Young-diagram inequalities for the SU(5) trimerized chain

For each n ∈ ℤ, the sites aₙ, bₙ and cₙ have five states (colours), P swaps two sites, and

H = Σₙ [−4 [P(aₙ, bₙ) + P(bₙ, cₙ)] + 3 P(cₙ, aₙ₊₁)].

Bound the ground-state energy per cell, e, in exact rationals.

Bounds and percentage ranges are rounded outwards (lower ends down, upper ends up). The gap and percentages come from the printed bounds.

Averaged over n, let x = ⟨P(aₙ, bₙ) + P(bₙ, cₙ)⟩/2 and y = ⟨P(cₙ, aₙ₊₁)⟩, so that e = −8x + 3y. A block here is two groups of sites, with one coupling inside each and one between them. The sum P(A) of all swaps in a group equals Σ(column − row) over the boxes of its Young diagram, which has at most five rows and is written by row lengths. The swaps across are P(A; B) = P(A ∪ B) − P(A) − P(B), and α⊗β → γ gives the diagrams of A, B and A ∪ B. A block's lowest level, averaged over its images under the lattice's symmetries, is a linear inequality on the means, and a linear program combines these.

Single bonds give x ≤ 1 and y ≥ −1, so e ≥ −8 − 3 = −11. Such blocks of three, four, five or six gain nothing in x and y alone.

All two-group blocks of up to six among seven consecutive sites (ordered a₁, b₁, c₁, a₂, …), with 12 unknowns, stay at −11.

From above, take products of antisymmetrized blocks. A swap is −1 inside one, and between blocks its mean is the chance of equal colours. Periods of 1, 2, 3 and 4 cells were searched.
- Single sites, repeated every two cells: give colour 1 to a₁, b₁, c₁ and colour 2 to a₂, b₂, c₂. Then x = 1 and y = 0, so e ≤ −8.
- Pairs: nothing lower was found.
- Up to five sites: nothing lower was found.

Numerically, weighted clusters of 7 sites certify e ≥ −9.646 (0.3 s for the best cluster tried), and a matrix-product state of bond dimension 32 certifies e ≤ −9.474 (6 s). The gap between the rational bounds −11 and −8 is 3.00, about 35% of the best upper bound's depth below the infinite-temperature energy of −1. By the numerical bounds, the rational lower bound's own error is 45 to 51% of that gap.

The matrix-product state has x = 0.9217 and y = −0.7002 (uncertified). Its excess over −11 is the sum of each inequality's slack times its multiplier:

inequality | slack | multiplier | product
x ≤ 1 | 0.0783 | 8 | 0.6264
y ≥ −1 | 0.2998 | 3 | 0.8994

These products, from the rounded means, add up to 1.5258.